A contact force in a quartic potential

(a) A particle on the line has H = −d²/dx² − 2δ(x) + V with V = 2x⁴ + x²/2 + 4|x| (ħ²/2m = 1). Enclose its lowest energy E₀.
(b) As in (a), with V = 9x⁴ + x²/2 + 4|x|.

Bounds are rounded outwards (lower ones down, upper ones up). Gaps and percentages come from the rounded numbers as printed.

(a) The ground state is even, so work on x > 0. The energy is ∫(ψ′² + Vψ²) − ψ(0)². Completing the square with any W gives ∫((ψ′ + Wψ)² + Uψ²), with U = V + W′ − W², plus a boundary term. The boundary term is (W(0) − 1)ψ(0)², so W(0) = 1 gives E₀ ≥ inf U.

For W = 1, U = 2x⁴ + x²/2 + 4x − 1, and
  U + 1 = 2x⁴ + x²/2 + 4x ≥ 0
so E₀ ≥ −1.

With W = 1 + ax, inf U is largest near a = 1.60. For W = 1 + 8x/5, U = 2x⁴ + x²/2 + 4x + 8/5 − (64x²/25 + 16x/5 + 1), and
  U − 733/1250 = 2x⁴ − 103x²/50 + 4x/5 + 17/1250 = (x − 3/5)²(2x² + 317x/135 + 17/450) + 7x³/135 ≥ 0
so E₀ ≥ 733/1250 > 0.586.

Upper bound. In this form of the energy a trial state needs no condition at 0. Take ψ = (1 + 2x)φ with φ = e^(−3x), so that ψ′/φ = −6x − 1. Averaging over the normalized φ², ⟨xⁿ⁺¹⟩/⟨xⁿ⟩ = (n + 1)/6, so ⟨x⟩ = 1/6, ⟨x²⟩ = 1/18, ⟨x³⟩ = 1/36, ⟨x⁴⟩ = 1/54, ⟨x⁵⟩ = 5/324 and ⟨x⁶⟩ = 5/324. Then
  norm = ⟨4x² + 4x + 1⟩ = 2/9 + 2/3 + 1 = 17/9
  kinetic = ⟨36x² + 12x + 1⟩ = 2 + 2 + 1 = 5
  potential = ⟨8x⁶ + 8x⁵ + 4x⁴ + 18x³ + 33x²/2 + 4x⟩ = 10/81 + 10/81 + 2/27 + 1/2 + 11/12 + 2/3 = 779/324
Also ψ(0)²/∫φ² = 6, so E₀ ≤ (5 + 779/324 − 6)/(17/9) = 455/612 < 0.744.

Take ψ = (1 + 3x + 4x²)φ with φ = e^(−4x), so that ψ′/φ = −16x² − 4x − 1. Averaging over the normalized φ², ⟨xⁿ⁺¹⟩/⟨xⁿ⟩ = (n + 1)/8, so ⟨x⟩ = 1/8, ⟨x²⟩ = 1/32, ⟨x³⟩ = 3/256, ⟨x⁴⟩ = 3/512, ⟨x⁵⟩ = 15/4096, ⟨x⁶⟩ = 45/16384, ⟨x⁷⟩ = 315/131072 and ⟨x⁸⟩ = 315/131072. Then
  norm = ⟨16x⁴ + 24x³ + 17x² + 6x + 1⟩ = 3/32 + 9/32 + 17/32 + 3/4 + 1 = 85/32
  kinetic = ⟨256x⁴ + 128x³ + 48x² + 8x + 1⟩ = 3/2 + 3/2 + 3/2 + 1 + 1 = 13/2
  potential = ⟨32x⁸ + 48x⁷ + 42x⁶ + 88x⁵ + 213x⁴/2 + 71x³ + 49x²/2 + 4x⟩ = 315/4096 + 945/8192 + 945/8192 + 165/512 + 639/1024 + 213/256 + 49/64 + 1/2 = 429/128
Also ψ(0)²/∫φ² = 8, so E₀ ≤ (13/2 + 429/128 − 8)/(85/32) = 237/340 < 0.698.

So 0.586 ≤ E₀ ≤ 0.698, a gap of 6.7% of the height above the sum of min V and the bare contact level (1.68). Numerically (uncertified) E₀ ≈ 0.6801. On the same scale the lower bounds −1.000 and 0.586 miss it by 100% and 5.6%, and the upper bounds 0.744 and 0.698 by 3.8% and 1.1%.

(b) The boundary term is (W(0) − 1)ψ(0)², so W(0) = 1 gives E₀ ≥ inf U.

For W = 1, U = 9x⁴ + x²/2 + 4x − 1, and
  U + 1 = 9x⁴ + x²/2 + 4x ≥ 0
so E₀ ≥ −1.

With W = 1 + ax, inf U is largest near a = 1.76. For W = 1 + 7x/4, U = 9x⁴ + x²/2 + 4x + 7/4 − (49x²/16 + 7x/2 + 1), and
  U − 35/48 = 9x⁴ − 41x²/16 + x/2 + 1/48 = (x − 1/3)²(9x² + 45x/8 + 3/16) + 3x³/8 ≥ 0
so E₀ ≥ 35/48 > 0.729.

With W = 1 + ax + bx², inf U is largest near a = 1.84 and b = 0.594. For W = 1 + 11x/6 + 2x²/3, U = 9x⁴ + x²/2 + 4x + 4x/3 + 11/6 − (4x⁴/9 + 22x³/9 + 169x²/36 + 11x/3 + 1), and
  U − 5/6 = 77x⁴/9 − 22x³/9 − 151x²/36 + 5x/3 = x(x − 1/2)²(77x/9 + 17/3) + (4/9)x(x − 3/4)² ≥ 0
so E₀ ≥ 5/6 > 0.833.

Upper bound. Take ψ = (1 + 3x)φ with φ = e^(−7x/2), so that ψ′/φ = −21x/2 − 1/2. Averaging over the normalized φ², ⟨xⁿ⁺¹⟩/⟨xⁿ⟩ = (n + 1)/7, so ⟨x⟩ = 1/7, ⟨x²⟩ = 2/49, ⟨x³⟩ = 6/343, ⟨x⁴⟩ = 24/2401, ⟨x⁵⟩ = 120/16807 and ⟨x⁶⟩ = 720/117649. Then
  norm = ⟨9x² + 6x + 1⟩ = 18/49 + 6/7 + 1 = 109/49
  kinetic = ⟨441x²/4 + 21x/2 + 1/4⟩ = 9/2 + 3/2 + 1/4 = 25/4
  potential = ⟨81x⁶ + 54x⁵ + 27x⁴/2 + 39x³ + 49x²/2 + 4x⟩ = 58320/117649 + 6480/16807 + 324/2401 + 234/343 + 1 + 4/7 = 384695/117649
Also ψ(0)²/∫φ² = 7, so E₀ ≤ (25/4 + 384695/117649 − 7)/(109/49) < 1.133.

Take ψ = (1 + 4x + 10x²)φ with φ = e^(−5x), so that ψ′/φ = −50x² − 1. Averaging over the normalized φ², ⟨xⁿ⁺¹⟩/⟨xⁿ⟩ = (n + 1)/10, so ⟨x⟩ = 1/10, ⟨x²⟩ = 1/50, ⟨x³⟩ = 3/500, ⟨x⁴⟩ = 3/1250, ⟨x⁵⟩ = 3/2500, ⟨x⁶⟩ = 9/12500, ⟨x⁷⟩ = 63/125000 and ⟨x⁸⟩ = 63/156250. Then
  norm = ⟨100x⁴ + 80x³ + 36x² + 8x + 1⟩ = 6/25 + 12/25 + 18/25 + 4/5 + 1 = 81/25
  kinetic = ⟨2500x⁴ + 100x² + 1⟩ = 6 + 2 + 1 = 9
  potential = ⟨900x⁸ + 720x⁷ + 374x⁶ + 512x⁵ + 347x⁴ + 148x³ + 65x²/2 + 4x⟩ = 1134/3125 + 1134/3125 + 1683/6250 + 384/625 + 1041/1250 + 111/125 + 13/20 + 2/5 = 54753/12500
Also ψ(0)²/∫φ² = 10, so E₀ ≤ (9 + 54753/12500 − 10)/(81/25) = 42253/40500 < 1.044.

So 0.833 ≤ E₀ ≤ 1.044, a gap of 11% of the height above the sum of min V and the bare contact level (2.00). Numerically (uncertified) E₀ ≈ 0.9971. On the same scale the lower bounds −1.000, 0.729 and 0.833 miss it by 100%, 13% and 8.2%, and the upper bounds 1.133 and 1.044 by 6.8% and 2.3%.